Choosing moments to bound the energy of an acyclic C₁₂H₁₄ hydrocarbon in the Hubbard model

The molecule is C₁₂H₁₄, with the SMILES C=CC(=C)C=C(C=C)C(=C)C=C. Its 12 carbons, numbered in that order, have one π orbital each, and the 11 bonds are 1–2–3–4, 5–6–7–8, 9–10, 11–12, 3–5, 6–9 and 9–11. The Hamiltonian is H = −t Σ hᵢⱼ + U Σ nᵢ↑nᵢ↓, where hᵢⱼ = Σσ (c†ᵢσ cⱼσ + h.c.) hops along a bond. Here t = 1 and U = 1, so energies are in units of t.

E₀ is the lowest energy of this finite lattice model with 12 π electrons. Which of 10 families of constraints raise a lower bound on it most?

Bounds are rounded outwards (lower ones down, upper ones up), and in the table of candidates, shares between 1.5% and 2% are rounded down. Unless stated otherwise, gaps and percentages come from the printed numbers.

The Hückel levels are ±2.192, ±1.784, ±1.329, ±0.821, ±0.672 and ±0.349, so 12 free electrons close a shell below a gap of 0.698, at a total of −14.29. With the interaction, the best determinant found gives E₀ ≤ −11.2929, and a Lanczos vector of spin 0 over 853,776 determinants gives E₀ ≤ −11.5772. Their difference, 0.2843, serves as the correlation energy.

A ground state makes the matrix ⟨A†B⟩ positive semidefinite for A, B in any list of operators, and has ⟨A†(Σnᵢ − 12)⟩ = 0, so the least ⟨H⟩ under these conditions is a lower bound. The first list has 1, cᵢσ, nᵢ, nᵢ↑nᵢ↓, cᵢ↑cᵢ↓, the spins Sᵢ and their adjoints. Averaging over spin rotations and particle–hole conjugation leaves 312 unknown moments, and the bound is −14.2930, which up to rounding is no better than dropping the interaction. No state has the optimal moments found. They make atom 2 empty, single and double with probabilities p₀ = 0.000, p₁ = 1.000 and p₂ = 0.000, for which Cauchy–Schwarz limits √(⟨h₁₂⟩² + ⟨h₂₃⟩²) to √(8p₁)(√p₀ + √p₂) = 0.00, yet they have √(1.825² + 0.802²) = 1.99.

At atom 3 the equations of motion are
  [c₃↑, H] = −c₂↑ − c₄↑ − c₅↑ + n₃↓c₃↑,
  [n₃↓c₃↑, H] = n₃↓c₃↑ − (n₃↓c₂↑ − S⁻₃c₂↓ + c†₂↓c₃↑c₃↓) − (n₃↓c₄↑ − S⁻₃c₄↓ + c†₄↓c₃↑c₃↓) − (n₃↓c₅↑ − S⁻₃c₅↓ + c†₅↓c₃↑c₃↓).
They suggest some of these 10 candidates, each taken together with adjoints, spin-rotated images and i ↔ j:
- Hubbard operators: nᵢ↓cᵢ↑ on the 12 atoms
- hops: Σσ c†ᵢσ cⱼσ on the 11 bonds
- singlet pairs: cᵢ↑cⱼ↓ − cᵢ↓cⱼ↑ on the 11 bonds
- spin-dressed electrons: Sᶻᵢcⱼ↑ + S⁻ᵢcⱼ↓ on the 11 bonds
- charge-dressed electrons: nᵢcⱼ↑ on the 11 bonds
- pair-dressed holes: c†ⱼ↓cᵢ↑cᵢ↓ on the 11 bonds
- spin-dressed Hubbard operators: Sᶻᵢ(nⱼ↓ − ½)cⱼ↑ + S⁻ᵢ(nⱼ↑ − ½)cⱼ↓ on the 11 bonds
- distant spin dressings: Sᶻᵢcₖ↑ + S⁻ᵢcₖ↓ on the 13 pairs i, k two bonds apart
- two-site density matrices: ρ ⪰ 0 on the 11 bonds
- stationarity conditions: ⟨[H, A†B]⟩ = 0, true of any eigenstate, for A and B of the form cᵢ↑ or nᵢ↓cᵢ↑

Each round tries every candidate left. The table gives the share of the remaining gap that it closes, and the best is kept. A row ends when its family is kept, and too large means over 3500 moments. Nothing tried in round 6 reaches 2%, so we stop there. Figures for sets whose bounds aren't printed use unrounded values.

candidate | round 1 | round 2 | round 3 | round 4 | round 5 | round 6
Hubbard operators | 94%
hops | 51% | 0% | 0% | 0.1% | 0.1% | 1%
singlet pairs | 47% | 0% | 0% | 0% | 0% | 0%
spin-dressed electrons | 0% | 60%
charge-dressed electrons | 66% | 26% | 24% | 10% | 7%
pair-dressed holes | 63% | 15% | 16% | 5% | 4% | too large
spin-dressed Hubbard operators | 0% | 27% | 39% | 31%
distant spin dressings | 0% | 42% | 55%
two-site density matrices | 45% | 0% | 0% | 0% | 1% | 1%
stationarity conditions | 0% | 0% | 1% | 1% | 1% | 1.8%

round | added | moments | largest block | seconds for the kept set | E₀ ≥ | gap/correlation energy
1 | Hubbard operators | 408 | 24 | 0.2 | −11.7280 | 53%
2 | spin-dressed electrons | 725 | 46 | 0.4 | −11.6379 | 21%
3 | distant spin dressings | 1366 | 72 | 1.7 | −11.6047 | 9.7%
4 | spin-dressed Hubbard operators | 2042 | 94 | 5.0 | −11.5962 | 6.7%
5 | charge-dressed electrons | 2873 | 116 | 14 | −11.5949 | 6.2%

The spin-dressed electrons work together with the Hubbard operators: they raise the bound by under 0.001 in round 1, but by 0.0901 in round 2. Once the Hubbard operators are in, the gain from charge-dressed electrons falls from 1.800 to 0.039. Leaving one family out of the final set multiplies its gap by 13 (Hubbard operators), 2.2 (spin-dressed electrons), 1.85 (distant spin dressings), 1.41 (spin-dressed Hubbard operators) and 1.07 (charge-dressed electrons).

Here are some uncertified moments of the optima found, beside the trial state's. Spin correlations are left out where the energy needn't fix them yet.

moment | round 1 | round 2 | round 5 | trial state
⟨n₁↑n₁↓⟩ | 0.175 | 0.186 | 0.190 | 0.192
⟨n₂↑n₂↓⟩ | 0.195 | 0.202 | 0.204 | 0.205
⟨n₃↑n₃↓⟩ | 0.204 | 0.215 | 0.218 | 0.219
⟨n₄↑n₄↓⟩ | 0.145 | 0.169 | 0.182 | 0.189
⟨n₅↑n₅↓⟩ | 0.173 | 0.191 | 0.203 | 0.209
⟨h₁₂⟩ | 1.753 | 1.768 | 1.773 | 1.778
⟨h₂₃⟩ | 0.820 | 0.805 | 0.799 | 0.792
⟨h₃₄⟩ | 1.476 | 1.506 | 1.525 | 1.541
⟨h₃₅⟩ | 0.955 | 0.943 | 0.922 | 0.909
⟨h₅₆⟩ | 1.355 | 1.392 | 1.422 | 1.438
⟨S₁·S₂⟩ | – | −0.390 | −0.386 | −0.388
⟨S₂·S₃⟩ | – | −0.098 | −0.073 | −0.072
⟨S₃·S₄⟩ | – | −0.292 | −0.288 | −0.290
⟨S₃·S₅⟩ | – | −0.126 | −0.103 | −0.095

The mean occupations per one-electron orbital, each rounded on its own, are:

level | round 1 | round 2 | round 5 | trial state
−2.192 | 1.994 | 1.990 | 1.990 | 1.990
−1.784 | 1.990 | 1.987 | 1.987 | 1.986
−1.329 | 1.983 | 1.981 | 1.982 | 1.981
−0.821 | 1.957 | 1.968 | 1.969 | 1.970
−0.672 | 1.937 | 1.959 | 1.962 | 1.964
−0.349 | 1.813 | 1.884 | 1.919 | 1.944
0.349 | 0.187 | 0.116 | 0.081 | 0.056
0.672 | 0.063 | 0.041 | 0.038 | 0.036
0.821 | 0.043 | 0.032 | 0.031 | 0.030
1.329 | 0.017 | 0.019 | 0.018 | 0.019
1.784 | 0.010 | 0.013 | 0.013 | 0.013
2.192 | 0.006 | 0.010 | 0.010 | 0.010

With the multipliers checked in interval arithmetic, the families kept give −11.5949 ≤ E₀ ≤ −11.5772. For other values of U, here is the bracket with the first list and Hubbard operators, and the share of it that one more family closes.

U | 2 | 4 | 8 | 16
E₀ ≤ | −9.409 | −6.452 | −3.698 | −1.928
E₀ ≥ | −9.859 | −7.351 | −4.701 | −2.622
hops | 0% | 0% | 0% | 0%
singlet pairs | 0% | 0% | 0% | 0%
spin-dressed electrons | 60% | 58% | 59% | 62%
charge-dressed electrons | 21% | 19% | 21% | 18%
pair-dressed holes | 12% | 8% | 6% | 2%
spin-dressed Hubbard operators | 26% | 32% | 54% | 65%
distant spin dressings | 39% | 32% | 23% | 12%
two-site density matrices | 0% | 0% | 0% | 0%
stationarity conditions | 0% | 0% | 0% | 0%